Foreseeing from small pieces where a 2-RDM bound needs help: two C–H σ bonds and one C–O σ bond of methanediol

Methanediol (CH₄O₂, SMILES OCO, with its heavy atoms numbered from the left). Bond lengths in Å: O1–C 1.39; C–H5, C–H6 1.10. We keep 6 electrons in 6 localized RHF/cc-pVDZ orbitals, and freeze the other 20. Filled in the mean field: 1 = σ(O1–C), 2 = σ(C–H5), 3 = σ(C–H6). Empty: 4 = σ*(O1–C), 5 = σ*(C–H5), 6 = σ*(C–H6).

H = Σ h_pq E_pq + ½ Σ (pq|rs)(E_pq E_rs − δ_qr E_ps), where E_pq = a_p†a_q + b_p†b_q, and a and b annihilate up and down electrons. Our bounds are for this finite model, defined by these rounded integrals, with h_pq = h_qp, (pq|rs) = (qp|rs) = (rs|pq) and all others zero. Repulsion integrals under 15 were replaced by their mean field. All energies are in millihartree.
h11 = −3381, h22 = −2991, h33 = −3004, h44 = −2349, h55 = −2134, h66 = −2136, h12 = −98, h13 = −134, h14 = 235, h15 = −48, h16 = −52, h23 = −145, h24 = 44, h25 = −360, h26 = −59, h34 = 43, h35 = −28, h36 = −357, h45 = −19, h46 = 3, h56 = 39
(11|11) = 838, (11|22) = 392, (11|33) = 398, (11|44) = 695, (11|55) = 404, (11|66) = 405, (22|22) = 714, (22|33) = 407, (22|44) = 441, (22|55) = 639, (22|66) = 417, (33|33) = 714, (33|44) = 443, (33|55) = 417, (33|66) = 639, (44|44) = 660, (44|55) = 451, (44|66) = 451, (55|55) = 626, (55|66) = 426, (66|66) = 626
(14|14) = 175, (23|23) = 15, (24|24) = 25, (25|25) = 154, (26|26) = 20, (34|34) = 24, (35|35) = 20, (36|36) = 154, (45|45) = 27, (46|46) = 26, (56|56) = 22
(11|13) = 18, (11|14) = 94, (11|24) = −39, (11|25) = 91, (11|34) = −38, (11|35) = −15, (11|36) = 89, (11|45) = −18, (11|46) = −22, (11|56) = −27, (22|14) = −84, (22|15) = 24, (22|23) = 17, (22|34) = 17, (22|35) = 30, (22|36) = 97, (22|46) = 28, (33|14) = −80, (33|16) = 26, (33|23) = 17, (33|24) = 16, (33|25) = 97, (33|26) = 30, (33|45) = 30, (33|46) = −17, (44|14) = 18, (44|24) = −23, (44|25) = 111, (44|34) = −23, (44|36) = 109, (44|56) = −23, (55|14) = −85, (55|15) = 17, (55|35) = 21, (55|36) = 103, (55|46) = 19, (66|14) = −85, (66|16) = 19, (66|25) = 103, (66|26) = 21, (66|45) = 22
(14|25) = −36, (14|36) = −37, (15|45) = −15, (16|46) = −16, (23|26) = 15, (23|35) = 15, (24|45) = 21, (25|36) = 43, (26|56) = 18, (34|46) = 21, (35|56) = 18

We want to raise a lower bound on the energy E of the lowest singlet. In a large molecule, trying every condition would be too slow. Can small pieces of it, as in the method of increments, tell us which to add? The variational 2-RDM (two-electron reduced density matrix) lower bound, or bootstrap, is a semidefinite program. Its unknowns are the one- and two-body moments (expectation values), and it minimizes ⟨H⟩ under conditions that the true state meets. The moments that it finds, the minimizer, need not be those of any state. They can be taken real, and averaged over spin rotations. We start with the sum rules ⟨N⟩ = 6, ⟨E_pq N⟩ = 6⟨E_pq⟩ and ⟨S²⟩ = 0, and with ⟨O†O⟩ ≥ 0 for every O that removes two electrons (the P condition), adds two (Q) or moves one (G). At each step we try several further conditions, and keep the cheapest that gains at least half as much as the best.

For orbital 1, say, α1 = a1†a1, β1 = b1†b1, α1′ = 1 − α1, n1 = E11, m1 = 2 − n1, S1 is its spin, and s1 and d1 project on single and double occupation. A configuration lists the number of electrons in each orbital. The upper bound comes from a trial state, here the lowest singlet eigenvector, at −11776.734. Its main configurations, with their weights rounded down, are 222000 97.5%, 220002 0.75%, 202020 0.75%, 022200 0.62%, 211011 0.11%, 121101 0.06%. Numbers are computed in floating point unless they are called proved. Proved bounds are rounded outwards. Unproved energies and gains can be off by 1 in their last digit, as we round them so that they add up. Working uses the printed numbers, an expectation value given without working uses the unrounded moments, and a 0 may be a small number rounded.

We group each empty orbital with the filled one with which it has the largest exchange integral (pq|pq), which gives {1,4}, {2,5} and {3,6}. A piece is a few of these groups, with the other orbitals frozen at their mean-field occupations. P, Q and G are exact for two electrons or two holes, so the error starts with pairs of groups. We compare them with the lowest singlet of each such piece that has two to four empty orbitals.
piece | filled orbitals | largest integral that excites both | gap
{1,2,4,5} | σ(O1–C) and σ(C–H5) | (14|25) = −36 | 0.393
{1,3,4,6} | σ(O1–C) and σ(C–H6) | (14|36) = −37 | 0.355
{2,3,5,6} | σ(C–H5) and σ(C–H6) | (25|36) = 43 | 0.595
If these errors simply added, the whole bound's would be 1.343.

Step 1. P, Q and G give −11779.090, which leaves a gap of 2.356. We show a few of the moments, rounded, in units of 10⁻⁵. We mostly pick ones that differ a lot from the trial state's, or that a test below depends on.
moment | meaning | trial state | minimizer
d4 | σ*(O1–C) doubly occupied | 672 | 774
m3n4 | holes in σ(C–H6) times electrons in σ*(O1–C) | 157 | 1194
n4n5 | electrons in σ*(O1–C) times electrons in σ*(C–H5) | 96 | 1132
S1·S4 | spin correlation of σ(O1–C) and σ*(O1–C) | −107 | −89
S3·S4 | spin correlation of σ(C–H6) and σ*(O1–C) | −1 | −48
E41² | a pair from σ(O1–C) to σ*(O1–C) | −15935 | −16397
E63² | a pair from σ(C–H6) to σ*(C–H6) | −17443 | −17968
Against the trial state, the minimizer changes the terms of H that move no electrons by +3.79. Among the others, it saves most on moving a pair from σ(C–H6) to σ*(C–H6) (−0.81), then a pair from σ(O1–C) to σ*(O1–C) (−0.81), then a pair from σ(C–H5) to σ*(C–H5) (−0.71).
With K = n4 + n5 + n6 electrons excited, ⟨K(K − 1)⟩/⟨K⟩ would be 1 for double excitations alone. It is 1.04 in the trial state and 1.99 in the minimizer, whose excitations come in larger bunches.

To find the numbered tests, we scan thousands of simple inequalities at the minimizer, and pick a few that it breaks, favouring short ones with a large estimated gain.

(1) X = β1′ + α4 − β4 takes integer values, so X(X − 1) ≥ 0.
⟨½X(X − 1)⟩ = ⟨β4 + β1′α4 − β1′β4 − α4β4⟩ = 815 + 725 − 784 − 774 = −18, which is impossible. The trial state gives 1.5.

(2) W = 3 S1·S4 + S3·S4 vanishes unless σ*(O1–C) has an unpaired electron. If only orbital 1 has one too, W ≥ −9/4, and if only 3 has, W ≥ −¾. If both have, W is 1 in the quartet and −1 ± ½√7 in the doublets. So, rounding down, W ≥ −(19/8) s4.
⟨(19/8) s4 + 3 S1·S4 + S3·S4⟩ = (19/8)(81) + 3(−89) + (−48) ≈ −123, which is impossible. The trial state gives 23.7.

Erdahl's T1 condition is ⟨O†O + OO†⟩ ≥ 0 for any sum O of products of three annihilators. The three-body terms cancel. T2 is like T1, but for products of a creator followed by two annihilators. Braces limit O to some orbitals. Doublet or quartet limits O to that spin. We can ask that a few orbitals have a positive reduced density matrix, with only the electron numbers and spins that the other orbitals can complete. Its higher moments are new unknowns, shared with any other condition on those orbitals.
A condition's cost is its number of Lagrange multipliers: one for an equation or inequality, and r(r + 1)/2 for each spin block with r rows, which makes 2034 for P, Q and G. Its gain is the rise in the bound when we add it and solve again. Its gain in its piece is defined in the same way, for the piece made of its own orbitals, with the conditions kept so far that lie there.
condition | cost | gain in its piece | gain
T1 on {1,2,4,5} | 220 | 0.378 | 0.444
T1 on {1,3,4,6} | 220 | 0.341 | 0.483
quartet T2 on {1,2,4,5} | 300 | 0.378 | 0.510
quartet T2 on {1,3,4,6} | 300 | 0.341 | 0.538
quartet T2 on {2,3,5,6} | 300 | 0.564 | 0.657
density matrix of {2,3,5,6} | 860 | 0.595 | 1.056
We keep quartet T2 on {2,3,5,6}, and the gap falls to 1.699.

Step 2.
moment | meaning | trial state | minimizer
d4 | σ*(O1–C) doubly occupied | 672 | 755
m1m2 | holes in σ(O1–C) times holes in σ(C–H5) | 101 | 994
m1n6 | holes in σ(O1–C) times electrons in σ*(C–H6) | 107 | 801
m2n4 | holes in σ(C–H5) times electrons in σ*(O1–C) | 146 | 1070
E63² | a pair from σ(C–H6) to σ*(C–H6) | −17443 | −17951
⟨K(K − 1)⟩/⟨K⟩ is 1.75, against 1.04 in the trial state.

The negative eigenvalues of the whole T1 matrix, over spin orbitals, add up to −5352 in those units, with most weight on products of the orbitals 245 (9%), 136 (9%), 235 (7%) and 146 (7%). Those of T2 add up to −24065, led by 4†14 (3%), 2†14 (3%), 3†14 (3%) and 1†25 (3%).

(3) This tests the amplitude for moving an electron from σ(C–H5) to σ*(O1–C) with the T1 operators u = a1a4a6 and v = a1a2a6, writing (u,v) for ⟨u†v + vu†⟩.
(u,u) = ⟨α1α4α6 + α1′α4′α6′⟩ = ⟨α1′ − α1′α4 − α1′α6 + α4α6⟩ = 789 − 780 − 222 + 220 = 7
(v,v) = ⟨α1α2α6 + α1′α2′α6′⟩ = ⟨α6 + α1′α2′ − α1′α6 − α2′α6⟩ = 941 + 252 − 222 − 134 = 837
(u,v) = ⟨−a4†a2α1′ + a4†a2α6⟩ = −(−20) + 167 = 187
For O = 6u − v, (O,O) = 36(7) + 837 − 12(187) = −1155, which is impossible. The trial state gives 745.

(4) W = S1·S4 − S4·S6 vanishes unless σ*(O1–C) has an unpaired electron. If only orbital 1 has one too, W ≥ −¾, and if only 6 has, W ≥ −¼. If both have, W is 0 in the quartet and ±½√3 in the doublets. So, rounding down, W ≥ −⅞ s4.
⟨⅞ s4 + S1·S4 − S4·S6⟩ = ⅞(115) + (−100) − 41 ≈ −40, which is impossible. The trial state gives 19.9.

T2′ extends T2 by letting each of its two squares add its own single annihilators, on any of the same orbitals, to O.
condition | cost | gain in its piece | gain
quartet T2 on {1,2,4,5} | 300 | 0.378 | 0.258
density matrix of {1,3,4,6} | 860 | 0.355 | 0.666
density matrix of {2,3,5,6} | 860 | 0.031 | 0.399
T2′ on {1,2,4,5} | 2928 | 0.393 | 0.303
T2′ on {1,3,4,6} | 2928 | 0.355 | 0.368
T2′ on {2,3,5,6} | 2928 | 0.031 | 0.096
We keep the density matrix of {1,3,4,6}, and the gap falls to 1.033.

Step 3.
moment | meaning | trial state | minimizer
m2n4 | holes in σ(C–H5) times electrons in σ*(O1–C) | 146 | 1202
m3n6 | holes in σ(C–H6) times electrons in σ*(C–H6) | 3289 | 3409
n4n5 | electrons in σ*(O1–C) times electrons in σ*(C–H5) | 96 | 1130
E41² | a pair from σ(O1–C) to σ*(O1–C) | −15935 | −16233
E42m3 | an electron from σ(C–H5) to σ*(O1–C), times holes in σ(C–H6) | 46 | 309
⟨K(K − 1)⟩/⟨K⟩ is 1.54, against 1.04 in the trial state.

(5) This tests the amplitude for moving an electron from σ*(O1–C) to σ*(C–H5) with the T1 operators u = b2a3a6, v = a3b4a6 and w = a3b5a6.
(u,u) = ⟨β2α3α6 + β2′α3′α6′⟩ = ⟨α6 + β2′α3′ − β2′α6 − α3′α6⟩ = 912 + 120 − 117 − 898 = 17
(v,v) = ⟨α3β4α6 + α3′β4′α6′⟩ = ⟨α3′ − α3′β4 − α3′α6 + β4α6⟩ = 929 − 61 − 898 + 42 = 12
(w,w) = ⟨α3β5α6 + α3′β5′α6′⟩ = ⟨α3′ − α3′β5 − α3′α6 + β5α6⟩ = 929 − 115 − 898 + 103 = 19
(u,v) = ⟨b4†b2α3′ − b4†b2α6⟩ = 85 − 58 = 27
(u,w) = ⟨b5†b2α3′ − b5†b2α6⟩ = −7 − (−7) = 0
(v,w) = ⟨−b5†b4α3′ + b5†b4α6⟩ = −15 + (−25) = −40
For O = u − v − w, (O,O) = 17 + 12 + 19 − 2(27) − 2(0) + 2(−40) = −86, which is impossible. The trial state gives 36.

condition | cost | gain in its piece | gain
T1 on {1,3,4,6} | 220 | 0.000 | 0.000
T1 on {2,3,5,6} | 220 | 0.000 | 0.030
quartet T2 on {1,2,4,5} | 300 | 0.378 | 0.301
density matrix of {1,2,4,5} | 860 | 0.393 | 0.448
density matrix of {2,3,5,6} | 860 | 0.031 | 0.282
T2′ on {1,3,4,6} | 2928 | 0.000 | 0.000
The last addition has cut the gain of T2′ on {1,3,4,6} from 0.368 to 0.000. We keep quartet T2 on {1,2,4,5}, and the gap falls to 0.732.

Step 4. The unit is now 10⁻⁴.
moment | meaning | trial state | minimizer
m2n4 | holes in σ(C–H5) times electrons in σ*(O1–C) | 15 | 52
m2n5 | holes in σ(C–H5) times electrons in σ*(C–H5) | 328 | 340
n4n5 | electrons in σ*(O1–C) times electrons in σ*(C–H5) | 10 | 46
E32² | a pair from σ(C–H5) to σ(C–H6) | 29 | 35
E41² | a pair from σ(O1–C) to σ*(O1–C) | −1594 | −1616
Against the trial state, the minimizer changes the terms of H that move no electrons by +1.86. Among the others, it saves most on moving a pair from σ(O1–C) to σ*(O1–C) (−0.39), then a pair from σ(C–H6) to σ*(C–H6) (−0.37), then a pair from σ(C–H5) to σ*(C–H5) (−0.36).
⟨K(K − 1)⟩/⟨K⟩ is 1.27, against 1.04 in the trial state.

The negative eigenvalues of T1 add up to −155, led by 236 (9%), 145 (8%), 346 (8%) and 356 (7%). Those of T2 add up to −601, led by 3†25 (5%), 5†36 (4%), 5†25 (4%) and 4†25 (4%).

(6) This tests the amplitude for moving a pair from σ(C–H5) to σ(C–H6) with the T1 operators u = a2b2a5, v = a3b3a5 and w = a1b1a5.
(u,u) = ⟨α2β2α5 + α2′β2′α5′⟩ = ⟨α5 + α2′β2′ − α2′α5 − β2′α5⟩ = 2
(v,v) = ⟨α3β3α5 + α3′β3′α5′⟩ = ⟨α5 + α3′β3′ − α3′α5 − β3′α5⟩ = 151
(w,w) = ⟨α1β1α5 + α1′β1′α5′⟩ = ⟨α5 + α1′β1′ − α1′α5 − β1′α5⟩ = 135
(u,v) = ⟨a3†b3†b2a2⟩ = 17
(u,w) = ⟨a2†b2†b1a1⟩ = 10
(v,w) = ⟨a3†b3†b1a1⟩ = 9
For O = 18u − 2v − w, (O,O) = 324(2) + 4(151) + 135 − 72(17) − 36(10) + 4(9) = −161, which is impossible. The trial state gives 229.

condition | cost | gain in its piece | gain
T1 on {1,2,4,5} | 220 | 0.000 | 0.002
T1 on {2,3,5,6} | 220 | 0.000 | 0.012
quartet T2 on {1,3,4,6} | 300 | 0.000 | 0.000
density matrix of {1,2,4,5} | 860 | 0.015 | 0.147
T2′ on {1,2,4,5} | 2928 | 0.015 | 0.036
T2′ on {1,3,4,6} | 2928 | 0.000 | 0.000
We keep the density matrix of {1,2,4,5}, and the gap falls to 0.585.

Step 5.
moment | meaning | trial state | minimizer
m2m3 | holes in σ(C–H5) times holes in σ(C–H6) | 17 | 35
m2n6 | holes in σ(C–H5) times electrons in σ*(C–H6) | 20 | 34
m3n5 | holes in σ(C–H6) times electrons in σ*(C–H5) | 19 | 34
E52² | a pair from σ(C–H5) to σ*(C–H5) | −1743 | −1764
E63² | a pair from σ(C–H6) to σ*(C–H6) | −1744 | −1765

condition | cost | gain in its piece | gain
T1 on {1,2,4,5} | 220 | 0.000 | 0.000
T1 on {1,3,4,6} | 220 | 0.000 | 0.000
T1 on {2,3,5,6} | 220 | 0.000 | 0.004
T2′ on {1,2,4,5} | 2928 | 0.000 | 0.000
T2′ on {1,3,4,6} | 2928 | 0.000 | 0.000
T2′ on {2,3,5,6} | 2928 | 0.031 | 0.059
We keep T2′ on {2,3,5,6}, and the gap falls to 0.526.

In one more step we solve with 4 conditions, but find none that narrows the gap, so we stop.

At four of the five steps, a condition with the largest gain in its piece also gained most in the whole. But at one of those steps it shared that largest gain with one that did worse in the whole. These five additions cost 5248. Leaving out each addition in turn would lose 0.000, 0.411, 0.000, 0.127 and 0.059. So quartet T2 on {2,3,5,6}, for one, could now be dropped. For comparison, P, Q and G would leave 0.468 with all of T1 at a cost of 2695, or 0.024 with all of T2′ at a cost of 30201.

For the conditions that we kept, the Lagrange multipliers write H as a constant plus terms with nonnegative expectation values (a sum-of-squares certificate, too long to print). Rounding them and the trial state, checking in exact arithmetic and rounding the result outwards proves −11777.260 ≤ E ≤ −11776.733.
Evaluating the certificate in the trial state shows where the remaining gap is, rounded so as to add up: 0.027 in P, 0.034 in Q, 0.259 in G, 0.006 in quartet T2 on {2,3,5,6}, 0.059 in the density matrix of {1,3,4,6}, 0.057 in the density matrix of {1,2,4,5} and 0.084 in T2′ on {2,3,5,6}. The other condition has under 0.001.